Ground-state phase diagram of the hard-core lattice gas on the Cairo pentagonal lattice

The infinite Cairo pentagonal lattice has sites (0,0), (4,4) of type A and (1,−3), (−3,−1), (3,1), (−1,3) of type B, repeated with periods (8,0) and (0,8), with metric R² = x² + y². Each site has an occupation n = 0 or 1, and H = Σ V nᵢnⱼ − Σ μ nᵢ, counting each pair once, with couplings labelled by symmetry class. No two particles may form a pair of class 1.

class | R² | example | pairs per site
1 | 8 | (5,−1) to (3,1), B–B | 1/3
2 | 10 | (0,0) to (3,1), A–B | 4/3
3 | 20 | (3,1) to (−1,3), B–B | 4/3

Bound the ground-state energy per site, E₀, for all real V₂, V₃, μ_A and μ_B.

With spatial averages θ = ⟨n⟩ and P = ⟨nᵢnⱼ⟩, the energy per site is E = −(1/3)μ_A θ_A − (2/3)μ_B θ_B + (4/3)V₂P₂ + (4/3)V₃P₃. An inequality that holds in every state of a small cluster can be averaged over all the cluster's symmetry images. That makes it a linear constraint on these moments in any configuration, periodic or not. Below, a, b, c, … are the values on a cluster's sites, in order, and brackets give the classes of their pairs.

On the pair a (0,0), b (3,1) [types AB; in class 2], L₁ = ⟨b(1−a)⟩ = θ_B − P₂ ≥ 0.
On the sites of L₁, L₂ = ⟨a(1−b)⟩ = θ_A − P₂ ≥ 0.
On the sites of L₁, L₃ = ⟨(1−a)(1−b)⟩ = 1 − θ_A − θ_B + P₂ ≥ 0.
On the triangle a (3,1), b (−1,3), c (1,5) [types BBB; bc excluded; ab, ac in class 3], the integer N = b+c−a has ⟨N⟩ = θ_B and ⟨N²⟩ = 3θ_B − 4P₃, so N(N−1) ≥ 0 gives L₄ = θ_B − 2P₃ ≥ 0.
On (0,0), (3,1), (−1,3) [types ABB; ab, ac in 2; bc in 3], (b+c−a)(b+c−a−1) ≥ 0 gives L₅ = θ_A − 2P₂ + P₃ ≥ 0.
On the sites of L₄, (a+b+c−1)(a+b+c−2) ≥ 0 gives L₆ = 1 − 3θ_B + 2P₃ ≥ 0.
On the sites of L₅, (a+b+c−1)(a+b+c−2) ≥ 0 gives L₇ = 1 − θ_A − 2θ_B + 2P₂ + P₃ ≥ 0.
On a (5,−1), b (0,0), c (3,1), d (−1,3), e (1,5) [types BABBB], add these lines, whose means follow the arrows:
  2b → 2θ_A
  d − (a + c + e) → −2θ_B
  −2bc − 4bd → −6P₂
  3(cd + ce) → 6P₃
  2ab − 2be → 0, in a further class 4, with R² = 26
  ae − ad → 0, in a further class 7, with R² = 52
Over 18 allowed states the least sum is −1, so L₈ = 1 + 2θ_A − 2θ_B − 6P₂ + 6P₃ ≥ 0.
On the sites of L₈, add:
  −2b → −2θ_A
  a − 3(c + d + e) → −8θ_B
  4bd + 2bc → 6P₂
  3(cd + ce) → 6P₃
  2be − 2ab → 0, in class 4
  ae − ad → 0, in class 7
Over 18 allowed states the least sum is −3, so L₉ = 3 − 2θ_A − 8θ_B + 6P₂ + 6P₃ ≥ 0.
On a (1,−3), b (−3,−1), c (0,0), d (−5,1), e (3,1), f (−1,3), g (1,5) [types BBABBBB], add:
  c → θ_A
  a − (d + f + g) → −2θ_B
  −(ac + bc + ce + cf) → −4P₂
  2df + ae + bf + ef + eg → 6P₃
  dg − ad → 0, in class 7
Over 72 allowed states the least sum is −1, so L₁₀ = 1 + θ_A − 2θ_B − 4P₂ + 6P₃ ≥ 0.
On the sites of L₁₀, add:
  −c → −θ_A
  −(b + d + e + g) − 2f → −6θ_B
  ac + bc + ce + cf → 4P₂
  2df + ae + bf + ef + eg → 6P₃
  dg − ad → 0, in class 7
Over 72 allowed states the least sum is −2, so L₁₁ = 2 − θ_A − 6θ_B + 4P₂ + 6P₃ ≥ 0.

These, with the obvious P₂ ≥ 0 and P₃ ≥ 0, enclose a polytope with 16 vertices. As E is linear, its least value at a vertex bounds E₀ from below.

vertex | k with Lₖ = 0 | θ_A | θ_B | P₂ | P₃ | E
I | 1, 3, 4, 6 | 1 | 1/2 | 1/2 | 1/4 | (2V₂ + V₃ − μ_A − μ_B)/3
II | 1, 3, 4, 7 | 1 | 0 | 0 | 0 | −μ_A/3
III | 2, 4, 6 | 0 | 1/2 | 0 | 1/4 | (V₃ − μ_B)/3
IV | 1, 2, 4, 5 | 0 | 0 | 0 | 0 | 0
V | 1, 4, 5, 6, 8 | 3/4 | 1/2 | 1/2 | 1/4 | (8V₂ + 4V₃ − 3μ_A − 4μ_B)/12
VI | 3, 4, 6, 7 | 3/4 | 1/2 | 1/4 | 1/4 | (4V₂ + 4V₃ − 3μ_A − 4μ_B)/12
VII | 1, 5, 8, 10 | 1/2 | 1/4 | 1/4 | 0 | (2V₂ − μ_A − μ_B)/6
VIII | 7, 9, 11 | 1/2 | 1/4 | 0 | 0 | (−μ_A − μ_B)/6
IX | 2, 4, 5, 6 | 1/4 | 1/2 | 1/4 | 1/4 | (4V₂ + 4V₃ − μ_A − 4μ_B)/12
X | 4, 6, 7, 9 | 1/4 | 1/2 | 0 | 1/4 | (4V₃ − μ_A − 4μ_B)/12
XI | 1, 3, 6, 7, 10 | 1 | 1/3 | 1/3 | 0 | (4V₂ − 3μ_A − 2μ_B)/9
XII | 6, 7, 9, 11 | 2/3 | 1/3 | 1/6 | 0 | (2V₂ − 2μ_A − 2μ_B)/9
XIII | 5, 6, 8, 10 | 1/3 | 1/3 | 1/6 | 0 | (2V₂ − μ_A − 2μ_B)/9
XIV | 2, 5, 6, 11 | 0 | 1/3 | 0 | 0 | −2μ_B/9
XV | 1, 6, 8, 10 | 4/5 | 2/5 | 2/5 | 1/10 | (8V₂ + 2V₃ − 4μ_A − 4μ_B)/15
XVI | 6, 9, 11 | 1/5 | 2/5 | 0 | 1/10 | (2V₃ − μ_A − 4μ_B)/15

Periodic structures realize these:
I: vacancies only where x ≡ 3 mod 4 (6-site cell).
II: particles on type A and vacancies on type B.
III: particles only where y ≡ 3 mod 4 (6-site cell).
IV: the empty lattice.
V: vacancies only at (−3,−1), (3,1), (7,3), (4,4), (1,5), with periods (8,8), (8,−8) (12-site cell).
VI: vacancies only at (1,−3), (5,−1), (−5,1), (−1,3), (4,4), with periods (8,8), (8,−8) (12-site cell).
VII: particles only where x − y ≡ 0, 2, 14 mod 16 (12-site cell).
VIII: particles only where x − y ≡ 0, 6, 10 mod 16 (12-site cell).
IX: particles only at (1,−3), (−3,−1), (0,0), (3,1), (−1,3), with periods (8,8), (8,−8) (12-site cell).
X: particles only at (5,−1), (0,0), (−5,1), (7,3), (1,5), with periods (8,8), (8,−8) (12-site cell).
XI: vacancies only where y ≡ 1, 3 mod 6 (18-site cell).
XII: particles only where y ≡ 0, 1, 2 mod 6 (18-site cell).
XIII: particles only where y ≡ 0 mod 3 (18-site cell).
XIV: particles only where y ≡ 1 mod 6 (18-site cell).
XV: vacancies only where 4x + 3y ≡ 0, 1, 5, 7, 11, 13, 15, 20, 25, 27, 29, 33, 35, 39 mod 40 (30-site cell).
XVI: particles only where 4x + 3y ≡ 0, 3, 9, 17, 19, 20, 21, 23, 31, 37 mod 40 (30-site cell).

As all 16 are realized, the bound is always exact. A realized vertex is a ground state wherever no adjacent vertex (in brackets) is lower, for example:
XIV: 3V₃ ≥ μ_B (III), μ_B ≥ 0 (IV), μ_B ≥ 3μ_A (VIII), 12V₂ + 12V₃ ≥ 3μ_A + 4μ_B (IX), V₂ ≥ μ_A (XII), 2V₂ ≥ μ_A (XIII), 6V₃ ≥ 3μ_A + 2μ_B (XVI).
XV: 8V₂ + 12V₃ + μ_A ≥ 4μ_B (V), 3μ_A + 3μ_B ≥ 6V₂ + 4V₃ (VII), 2μ_B ≥ 4V₂ + 6V₃ + 3μ_A (XI), 7μ_A + 2μ_B ≥ 14V₂ + 6V₃ (XIII).
XVI: 3μ_B ≥ 4V₃ + 3μ_A (VIII), 12V₃ ≥ μ_A + 4μ_B (X), 10V₂ + 2μ_B ≥ 6V₃ + 7μ_A (XII), 3μ_A + 2μ_B ≥ 6V₃ (XIV).

The last table starts from the box in which each moment has its own range, and admits the Lₖ by cluster size. It counts the region's vertices and those that a structure realizes. The searches whose results were kept took 0.2 s, with candidate clusters and inequalities already listed.

inequalities | vertices | realized | relative volume
none | 16 | 2 | 165
up to 2 sites | 8 | 2 | 27.5
up to 3 sites | 12 | 10 | 1.01
up to 5 sites | 16 | 14 | 1.003
up to 7 sites | 16 | 16 | 1.000